Completing the square for a cosine potential between two walls

(a) A particle on 0 < θ < π, with ψ = 0 at both ends, has H = −d²/dθ² + V with V = 2 cos 2θ + 4 cos 4θ (ħ²/2m = 1). E₀ is its lowest energy. Bound E₀ from below by factorizing H, and from above by a trial state.
(b) As in (a), with V = 2 cos 2θ + 6 cos 4θ.

Bounds are rounded outwards (lower ones down, upper ones up). Gaps, and the percentages by which bounds miss, come from the rounded numbers as printed.

(a) Writing ψ = f(θ) sin θ turns H into −∇² + V on f, where ∇²f = f″ + 2f′ cot θ, with weight sin²θ, and V gains the constant 1. With c = cos θ ∈ [−1, 1] and the constant 1 included, V = 32c⁴ − 28c² + 3.

For real W(θ), integrating ‖f′ + Wf‖² by parts gives H = A†A + U, with A = d/dθ + W and U = V + div W − W², where div W = W′ + 2W cot θ. As A†A ≥ 0, E₀ ≥ inf U, and a number lies under U if the difference can be written with no negative term.

With W = ac sin θ, U = (a² + 32)c⁴ + (−a² + 4a − 28)c² + 3 − a, and inf U is largest near a = 1.07. For W = c sin θ,
  div W = 4c² − 1 and W² = c² − c⁴
  U = 33c⁴ − 25c² + 2
  U + 11/4 = 33c⁴ − 25c² + 19/4 = 33(c² − 25/66)² + 1/66 ≥ 0
so E₀ ≥ −11/4 = −2.75.

With W = (bc³ + ac) sin θ, U = b²c⁸ + (2ab − b²)c⁶ + (a² − 2ab + 6b + 32)c⁴ + (−a² + 4a − 3b − 28)c² + 3 − a, and inf U is largest near a = 2.71 and b = −5.05. For W = (21c/8 − 39c³/8) sin θ,
  div W = −117c⁴/4 + 201c²/8 − 21/8 and W² = −1521c⁸/64 + 3159c⁶/64 − 2079c⁴/64 + 441c²/64
  U = 1521c⁸/64 − 3159c⁶/64 + 2255c⁴/64 − 625c²/64 + 3/8
  U + 9/16 = (c² − 1/4)²[(1521/64)(c² − 41/52)² + 57/512] + c⁴/8 + 5c²/256 + 117/16384 ≥ 0
so E₀ ≥ −9/16 = −0.5625.

Upper bound. The mean energy of any trial state is at least E₀. Take f = 1 + c², so that f′ = −2c sin θ. Averaging over the normalized measure, ⟨cⁿ⁺²⟩/⟨cⁿ⟩ = (n + 1)/(n + 4) and odd moments vanish, so ⟨c²⟩ = 1/4, ⟨c⁴⟩ = 1/8, ⟨c⁶⟩ = 5/64 and ⟨c⁸⟩ = 7/128. Then
  norm = ⟨c⁴ + 2c² + 1⟩ = 1/8 + 1/2 + 1 = 13/8
  kinetic = ⟨−4c⁴ + 4c²⟩ = −1/2 + 1 = 1/2
  potential = ⟨32c⁸ + 36c⁶ − 21c⁴ − 22c² + 3⟩ = 7/4 + 45/16 − 21/8 − 11/2 + 3 = −9/16
and E₀ ≤ (1/2 − 9/16)/(13/8) = −1/26 < −0.0384.

A more flexible state does better. Take f = 1 + 7c²/4 − 3c⁴/2, so that f′ = (6c³ − 7c/2) sin θ. With ⟨c¹⁰⟩ = 21/512 and ⟨c¹²⟩ = 33/1024 as well,
  norm = ⟨9c⁸/4 − 21c⁶/4 + c⁴/16 + 7c²/2 + 1⟩ = 63/512 − 105/256 + 1/128 + 7/8 + 1 = 817/512
  kinetic = ⟨−36c⁸ + 78c⁶ − 217c⁴/4 + 49c²/4⟩ = −63/32 + 195/32 − 217/32 + 49/16 = 13/32
  potential = ⟨72c¹² − 231c¹⁰ + 623c⁸/4 + 189c⁶/2 − 1053c⁴/16 − 35c²/2 + 3⟩ = 297/128 − 4851/512 + 4361/512 + 945/128 − 1053/128 − 35/8 + 3 = −219/256
and E₀ ≤ (13/32 − 219/256)/(817/512) = −230/817 < −0.2815.

So −0.5625 ≤ E₀ ≤ −0.2815, a gap of 7.3% of the zero-point energy (3.84). Numerically (uncertified) E₀ ≈ −0.28496. On the same scale the lower bounds −2.7500 and −0.5625 miss it by 64% and 7.2%, and the upper bounds −0.0384 and −0.2815 by 6.4% and 0.090%. In the numerical state, and for the last W, ⟨A†A⟩ makes up 2% of E₀ + 9/16 and ⟨U + 9/16⟩ the other 98%.

(b) With c = cos θ ∈ [−1, 1] and the constant 1 included, V = 48c⁴ − 44c² + 5.

With W = ac sin θ, U = (a² + 48)c⁴ + (−a² + 4a − 44)c² + 5 − a, and inf U is largest near a = 1.30. For W = c sin θ,
  div W = 4c² − 1 and W² = c² − c⁴
  U = 49c⁴ − 41c² + 4
  U + 23/5 = 49c⁴ − 41c² + 43/5 = 49(c² − 41/98)² + 23/980 ≥ 0
so E₀ ≥ −23/5 = −4.6.

With W = (bc³ + ac) sin θ, U = b²c⁸ + (2ab − b²)c⁶ + (a² − 2ab + 6b + 48)c⁴ + (−a² + 4a − 3b − 44)c² + 5 − a, and inf U is largest near a = 4.08 and b = −7.18. For W = (4c − 7c³) sin θ,
  div W = −42c⁴ + 37c² − 4 and W² = −49c⁸ + 105c⁶ − 72c⁴ + 16c²
  U = 49c⁸ − 105c⁶ + 78c⁴ − 23c² + 1
  U + 7/5 = 49c⁸ − 105c⁶ + 78c⁴ − 23c² + 12/5 = (c² − 1/4)²[49(c² − 23/28)² + 261/776] + (125/97)(c² − 197/400)² ≥ 0
so E₀ ≥ −7/5 = −1.4.

Upper bound. Take f = 1 + c², so that f′ = −2c sin θ. Averaging over the normalized measure, ⟨cⁿ⁺²⟩/⟨cⁿ⟩ = (n + 1)/(n + 4) and odd moments vanish, so ⟨c²⟩ = 1/4, ⟨c⁴⟩ = 1/8, ⟨c⁶⟩ = 5/64 and ⟨c⁸⟩ = 7/128. Then
  norm = ⟨c⁴ + 2c² + 1⟩ = 1/8 + 1/2 + 1 = 13/8
  kinetic = ⟨−4c⁴ + 4c²⟩ = −1/2 + 1 = 1/2
  potential = ⟨48c⁸ + 52c⁶ − 35c⁴ − 34c² + 5⟩ = 21/8 + 65/16 − 35/8 − 17/2 + 5 = −19/16
and E₀ ≤ (1/2 − 19/16)/(13/8) = −11/26 < −0.423.

A more flexible state does better. Take f = 1 + 7c²/2 − 3c⁴, so that f′ = (12c³ − 7c) sin θ. With ⟨c¹⁰⟩ = 21/512 and ⟨c¹²⟩ = 33/1024 as well,
  norm = ⟨9c⁸ − 21c⁶ + 25c⁴/4 + 7c² + 1⟩ = 63/128 − 105/64 + 25/32 + 7/4 + 1 = 305/128
  kinetic = ⟨−144c⁸ + 312c⁶ − 217c⁴ + 49c²⟩ = −63/8 + 195/8 − 217/8 + 49/4 = 13/8
  potential = ⟨432c¹² − 1404c¹⁰ + 1269c⁸ − 44c⁶ − 915c⁴/4 − 9c² + 5⟩ = 891/64 − 7371/128 + 8883/128 − 55/16 − 915/32 − 9/4 + 5 = −227/64
and E₀ ≤ (13/8 − 227/64)/(305/128) = −246/305 < −0.806.

So −1.400 ≤ E₀ ≤ −0.806, a gap of 11% of the zero-point energy (5.27). Numerically (uncertified) E₀ ≈ −0.8142. On the same scale the lower bounds −4.600 and −1.400 miss it by 72% and 11%, and the upper bounds −0.423 and −0.806 by 7.4% and 0.16%. In the numerical state, and for the last W, ⟨A†A⟩ makes up 5% of E₀ + 7/5 and ⟨U + 7/5⟩ the other 95%.